Density-matrix bounds for singlet ScF as its bond stretches, (10e, 10o)

The bond length is set to r = 1.5, 1.78, 2.1, 2.6, 3, 3.6 and 4.4 Å. At each point H is the Coulomb Hamiltonian of 10 electrons in the 10 natural orbitals of a ¹A₁ CASSCF/def2-SVP solution, with 10 inner orbitals (6 a₁, 2 b₁, 2 b₂) kept full. This finite model is defined by its integrals in double precision, and its lower bounds say nothing about the continuum.

Orbitals at 1.78 Å (C2v labels; main atomic weights; outer means beyond the valence shells):
1 (a₁): F 2sσ
2 (a₁): F 2pσ
3 (b₁), 4 (b₂): F 2pπ
5 (a₁): σ on Sc; Sc 4s 81%, Sc 3d 14%
6 (a₂): Sc 3dδ
7 (b₁), 8 (b₂): outer F pπ
9 (a₁): partly outer F pσ
10 (a₁): outer F sσ

E(r) is H's lowest singlet eigenvalue, in millihartree (mEh) from −859.048 hartree. The correlation energy will mean its depth below the restricted Hartree–Fock solution of H that is reached from Φ, the closed-shell determinant of these orbitals with most weight in that state. How do the lower bounds hold up along this path, and do MP2 or coupled cluster fall below them?

Energy bounds are rounded outwards (lower ones down, upper ones up), and MP2, CCSD and CCSD(T) energies towards E. The bounds' gaps, and the percentages that follow, come from the printed numbers.

⟨H⟩ is linear in the one- and two-electron density matrices (the moments), so its minimum under conditions that every state obeys is a lower bound, here certified in interval arithmetic. The minimizing moments are called the optimum. With annihilators a, occupations n = a†a and their total N, ⟨B†B⟩ ≥ 0 for any linear combination B of monomials aa (D), a†a† (Q) or a†a (G). For aaa (T1) or a†aa (T2), the three-electron terms cancel in ⟨B†B + BB†⟩ ≥ 0. The moments are spin-invariant, and obey the sum rules ⟨X(N − 10)⟩ = ⟨XS_z⟩ = 0 for X = 1 or a†a.

Full CI gives the trial state Ψ (¹A₁), which is numerically exact, so the gaps below are the lower bounds' own slack.
r | natural occupations | weight of Φ | correlation energy | E ≤
1.5 Å | 1.99 1.98 1.98 1.98 1.98 0.02 0.02 0.02 0.02 0.01 | 0.95 | 142 | −62.618
1.78 Å | 1.99 1.98 1.98 1.98 1.96 0.03 0.02 0.02 0.02 0.01 | 0.95 | 144 | −144.491
2.1 Å | 1.99 1.98 1.98 1.98 1.94 0.06 0.02 0.02 0.02 0.01 | 0.93 | 146 | −116.063
2.6 Å | 1.99 1.98 1.98 1.97 1.87 0.13 0.03 0.02 0.02 0.01 | 0.90 | 148 | −37.891
3 Å | 1.99 1.98 1.98 1.97 1.80 0.20 0.03 0.02 0.02 0.01 | 0.87 | 148 | 15.192
3.6 Å | 1.99 1.98 1.98 1.97 1.71 0.29 0.03 0.02 0.02 0.01 | 0.82 | 148 | 76.183
4.4 Å | 1.99 1.98 1.98 1.97 1.61 0.39 0.03 0.02 0.02 0.01 | 0.78 | 149 | 126.861

Lower bounds, with each gap as a share of the correlation energy:
r | DQ | DQG | DQG+T1 | DQG+T1+T2
1.5 Å | −1452 (978%) | −72.68 (7.1%) | −66.50 (2.7%) | −62.987 (0.26%)
1.78 Å | −1695 (1077%) | −154.79 (7.2%) | −148.41 (2.7%) | −144.877 (0.27%)
2.1 Å | −1789 (1146%) | −126.86 (7.4%) | −120.09 (2.8%) | −116.461 (0.27%)
2.6 Å | −1801 (1191%) | −50.26 (8.4%) | −42.14 (2.9%) | −38.286 (0.27%)
3 Å | −1788 (1218%) | −0.56 (11%) | 10.68 (3.0%) | 14.793 (0.27%)
3.6 Å | −1795 (1264%) | 53.3 (15%) | 71.34 (3.3%) | 75.724 (0.31%)
4.4 Å | −1825 (1310%) | 95.8 (21%) | 121.52 (3.6%) | 126.252 (0.41%)
mean seconds | 0.2 | 0.4 | 1.1 | 9.7

Next is the DQG optimum, uncertified. An eigenvalue is the least value of a condition's mean square over B with coefficients of norm 1 (– if above −10⁻⁵). At 3.6 Å and 4.4 Å another singlet is so close that the optimum may resemble a mixture of states.
r | DQG gap | largest difference from Ψ's occupations | T1 eigenvalue | T2 eigenvalue | gap closed by T1
1.5 Å | 10.062 | 0.0068 | −0.0040 | −0.0083 | 61%
1.78 Å | 10.299 | 0.011 | −0.0055 | −0.011 | 62%
2.1 Å | 10.797 | 0.020 | −0.0059 | −0.013 | 63%
2.6 Å | 12.369 | 0.051 | −0.013 | −0.016 | 66%
3 Å | 15.752 | 0.12 | −0.030 | −0.015 | 71%
3.6 Å | 22.883 | 0.18 | −0.047 | −0.019 | 79%
4.4 Å | 31.061 | 0.12 | −0.052 | −0.021 | 83%

At 1.78 Å, Ψ has the leading weights |2222200000⟩ 0.946, |2222020000⟩ 0.017, |2211201100⟩ 0.0056 (digits are occupations of that point's natural orbitals, in order). The DQG optimum violates T2, for example on orbitals 1 [F 2sσ], 2 [F 2pσ], 6 [Sc 3dδ], 9 [partly outer F pσ] and 10 [outer F sσ]. Take B₁ = a†₁↑a₆↑a₂↑ and B₂ = a†₁₀↑a₉↑a₆↑ (braces are anticommutators).
rounded mean of | Ψ | DQG
{B₁†, B₁} = (1−n₁↑)n₂↑n₆↑ + n₁↑(1−n₂↑)(1−n₆↑) = n₁↑ − n₁↑n₂↑ − n₁↑n₆↑ + n₂↑n₆↑ | 0.0103 | 0.0091
{B₂†, B₂} = n₆↑n₉↑(1−n₁₀↑) + (1−n₆↑)(1−n₉↑)n₁₀↑ | 0.0051 | −0.0002
{B₁†, B₂} = −[n₆↑ + (1−n₆↑)]a†₂↑a†₁₀↑a₉↑a₁↑ = −a†₂↑a†₁₀↑a₉↑a₁↑ | 0.0057 | 0.0061
The last column's −0.0002 for B₂ is already impossible, and the cross term makes it worse. For B = B₁ − 2B₂, ⟨B†B + BB†⟩ = 0.0091 − 4×0.0002 − 4×0.0061 = −0.0161, against 0.0079 in Ψ. Alone, this 2×2 block gives E ≥ −154.71, closing 0.8% of the gap.

That optimum also violates T1, for example on orbitals 5 [σ on Sc], 6 [Sc 3dδ] and 10 [outer F sσ]. Take B₁ = a₁₀↑a₆↓a₆↑ and B₂ = a₁₀↑a₅↓a₅↑.
rounded mean of | Ψ | DQG
{B₁†, B₁} = n₆↑n₆↓n₁₀↑ + (1−n₆↑)(1−n₆↓)(1−n₁₀↑) = 1 − n₆↑ − n₆↓ − n₁₀↑ + n₆↑n₆↓ + n₆↑n₁₀↑ + n₆↓n₁₀↑ | 0.977 | 0.979
{B₂†, B₂} = n₅↑n₅↓n₁₀↑ + (1−n₅↑)(1−n₅↓)(1−n₁₀↑) | 0.022 | 0.016
{B₁†, B₂} = [n₁₀↑ + (1−n₁₀↑)]a†₆↑a†₆↓a₅↓a₅↑ = a†₆↑a†₆↓a₅↓a₅↑ | −0.130 | −0.140
In the last column the cross term's size exceeds the Cauchy–Schwarz limit √(0.979×0.016) = 0.125. For B = B₁ + 6B₂, ⟨B†B + BB†⟩ = 0.979 + 36×0.016 − 12×0.140 = −0.125, against 0.209 in Ψ. Alone, this 2×2 block gives E ≥ −154.76, closing 0.3% of the gap.

At 4.4 Å, where the DQG gap is largest in mEh, Ψ has the leading weights |2222200000⟩ 0.775, |2222020000⟩ 0.188, |2220202000⟩ 0.0049. The DQG optimum violates T1, for example on orbitals 5 [σ on Sc] and 6 [Sc 3dδ]. For B = a₆↓a₆↑a₅↑, {B†, B} = n₅↑n₆↑n₆↓ + (1−n₅↑)(1−n₆↑)(1−n₆↓) = 1 − n₅↑ − n₆↑ − n₆↓ + n₅↑n₆↑ + n₅↑n₆↓ + n₆↑n₆↓ has the mean 0.001 in Ψ, but −0.049 in that optimum. Alone, this inequality gives E ≥ 103.3, closing 24% of the gap.

That optimum also violates T2, for example on orbitals 4 [F 2pσ], 5 [σ on Sc] and 6 [Sc 3dδ]. For B = a†₄↓a₆↑a₅↑, {B†, B} = (1−n₄↓)n₅↑n₆↑ + n₄↓(1−n₅↑)(1−n₆↑) = n₄↓ − n₄↓n₅↑ − n₄↓n₆↑ + n₅↑n₆↑ has the rounded mean 0.000 in Ψ, but −0.018 in that optimum. Alone, this inequality gives E ≥ 98.8, closing 9.7% of the gap.

MP2, CCSD (iterated from the CISD amplitudes) and CCSD(T) are floating-point values for the same H, on the restricted Hartree–Fock solution that Φ relaxes to. A value below a lower bound is marked with the first rung that shows it. Unmarked values lie above E.
r | HOMO–LUMO gap (hartree) | MP2 | CCSD | CCSD(T)
1.5 Å | 0.37 | −67.9 < DQG+T1 | −61.07 | −62.11
1.78 Å | 0.35 | −147.5 < DQG+T1+T2 | −143.08 | −143.93
2.1 Å | 0.33 | −117.13 < DQG+T1+T2 | −114.71 | −115.47
2.6 Å | 0.33 | −35.8 | −36.59 | −37.28
3 Å | 0.34 | 19.6 | 16.46 | 15.80
3.6 Å | 0.35 | 82.8 | 77.53 | 76.78
4.4 Å | 0.30 | 135.5 | 128.58 | 127.49
MP2 is below this H's exact energy at 1.5 Å, 1.78 Å and 2.1 Å, at 1.5 Å by at least −62.987 − (−67.9) = 4.913 mEh (3.5% of the correlation energy).

One point's lower bound and another's upper bound enclose E(4.4 Å) − E(1.78 Å), which the trial energies put at 271.352.
conditions | at least | at most | width over that
DQG | 95.8 − (−144.491) = 240.291 | 126.861 − (−154.79) = 281.651 | 15%
DQG+T1 | 121.52 − (−144.491) = 266.011 | 126.861 − (−148.41) = 275.271 | 3.4%
DQG+T1+T2 | 126.252 − (−144.491) = 270.743 | 126.861 − (−144.877) = 271.738 | 0.37%
DQG proves that 1.78 Å is the lowest of these points in this orbital space, whereas DQ cannot rule out 1.5 Å, 2.1 Å, 2.6 Å, 3 Å, 3.6 Å or 4.4 Å.